70 bosons on Haldane's sphere at 2l = 11 with Coulomb repulsion

N = 70 bosons share the 12 orbitals of one Landau level on a sphere, a finite shell with l = 11/2. That is one flux quantum below the value 2l = (1/5) N − 2 of the Read–Rezayi ν = 5 state. With n_m the number of pairs of angular momentum 2l − m (m even), and Haldane's pseudopotentials V_m as coefficients,
H = 0.9602 n₀ + 0.3766 n₂ + 0.2885 n₄ + 0.2515 n₆ + 0.2328 n₈ + 0.2241 n₁₀.
These are the rounded values for 1/r (in units of e²/εℓ) in the n = 0 Landau level, with r the chord in magnetic lengths ℓ and radius √(11/2). There is no neutralizing background. Bound the ground-state energy E.

Bounds are rounded outwards (lower ones down, upper ones up), and the certificate's constant down. Gaps come from the printed numbers.

The 6 numbers n_m ≥ 0 sum to 2415. Spread evenly over the pair states they give 1196.23, the mean energy of all 1.2×10¹³ states. The occupations 10 0 0 0 36 0 0 0 0 0 24 0 of the L_z orbitals give E ≤ 1042.64. An unrestricted condensate (0.1 s) gives E ≤ 1048.58. Gaps to the best upper bound are given as shares of the 153.59 gained below that mean.

Minimizing ⟨H⟩ over mean n_m, under conditions that every state obeys, bounds E from below. The rank-k density multipole has the square G_k = 70 + 2 Σ R_k(m) n_m ≥ 0, where the 6j symbol in R_k(m) = 12(−1)^m{11/2 11/2 11−m; 11/2 11/2 k} makes it a polynomial in x = (11 − m)(12 − m)/71.5 − 1: R₁ = x, R₂ = (429 x² + 6 x − 143)/280.
With G₁ alone, the minimum 787.23 has n₂ ≈ 1027.35 and n₄ ≈ 1387.65, where R₁ ≈ 0.259, −0.217 and G₁ = 0. Dually, with rounded multipliers, every V_m ≥ 0.3286 + 0.1853 R₁, and Σ R_k n_m ≥ −35, so E ≥ 2415·0.3286 − 35·0.1853 ≥ 787.08.
With G₁ and G₂ alone, the minimum 899.61 has n₀ ≈ 140.73, n₂ ≈ 1670.97 and n₁₀ ≈ 603.30, where R₂ ≈ 0.604, −0.403, 0.916 and G₁ = G₂ = 0. Dually, again with rounded multipliers, every V_m ≥ 0.3836 + 0.4584 R₁ + 0.3122 R₂, so E ≥ 2415·0.3836 − 35·0.7706 ≥ 899.42.
With G₁, …, G₃ alone, the minimum 1011.77 has n₀ ≈ 393.62, n₂ ≈ 1045.66, n₆ ≈ 688.58 and n₈ ≈ 287.14, where R₃ ≈ 0.363, −0.393, 0.408, −0.167 and G₁ = G₂ = G₃ = 0.
With G₁, …, G₄ alone, the minimum 1017.11 has n₀ ≈ 407.54, n₂ ≈ 980.20, n₄ ≈ 77.92, n₆ ≈ 781.98 and n₁₀ ≈ 167.37, where R₄ ≈ 0.181, 0.055, 0.276, −0.390, 0.720 and G₁ = G₂ = G₃ = G₄ = 0.
Each row gives the bound, and the multipole that its minimum violates most, both from unrounded n_m.
conditions | E ≥ | gap | worst multipole | time
G_k, k ≤ 1 | 787.23 | 166% | G₂ = −1988 | <1 ms
G_k, k ≤ 2 | 899.61 | 93% | G₃ = −2144 | <1 ms
G_k, k ≤ 3 | 1011.77 | 20% | G₄ = −310 | <1 ms
G_k, k ≤ 4 | 1017.11 | 17% | all ≥ 0 | <1 ms
Onsager's choice, subtracting the potential's own multipole expansion, gives 998.27 (gap 29%).

A rounded certificate for the full linear program subtracts
0.187 G₁ + 0.128 G₂ + 0.067 G₃ + 0.022 G₄
from H, leaving the constant −28.280000 and pair energies ≥ 0.432441. So E ≥ 2415·0.432441 − 28.280000 ≥ 1016.06. The best trial state's excess of 26.58 over that sits, by unrounded values, in G₁ (32%), G₂ (28%), G₃ (22%), G₄ (8%) and n₈ (7%), with the other 3% in smaller terms. The unrounded certificate, which isn't printed, proves the stronger 1017.11.

In all, 1017.11 ≤ E ≤ 1042.64, with the lower bound from the unrounded certificate.

The mean n_m at each optimum, and the structure factor from all the unrounded n_m (uncertified):
m | x | spread evenly | linear program | best trial
0 | 0.85 | 712.12 | 407.54 | 456.23
2 | 0.26 | 588.27 | 980.20 | 857.53
4 | −0.22 | 464.42 | 77.92 | 321.42
6 | −0.58 | 340.58 | 781.98 | 401.77
8 | −0.83 | 216.73 | 0 | 359.59
10 | −0.97 | 92.88 | 167.37 | 18.46
G_k/70 for k = 1, …, 11, linear program: 0, 0, 0, 0, 9.71, 21.15, 0.26, 0.44, 11.91, 6.07, 6.73.
Best trial: 0.65, 0.82, 1.26, 1.35, 12.86, 7.99, 8.15, 5.25, 4.07, 9.56, 6.09.

Adding ⟨H⟩ ≤ 1042.64 and extremizing each quantity proves that every ground state has 407.53 ≤ ⟨n₀⟩ ≤ 476.06, 596.26 ≤ ⟨n₂⟩ ≤ 1007.39, ⟨G₅⟩ ≤ 1074.57 and G₁ ≤ 136.6. As L(L + 1) = 35.75 G₁, its angular momentum is L ≤ 69, out of a possible 385.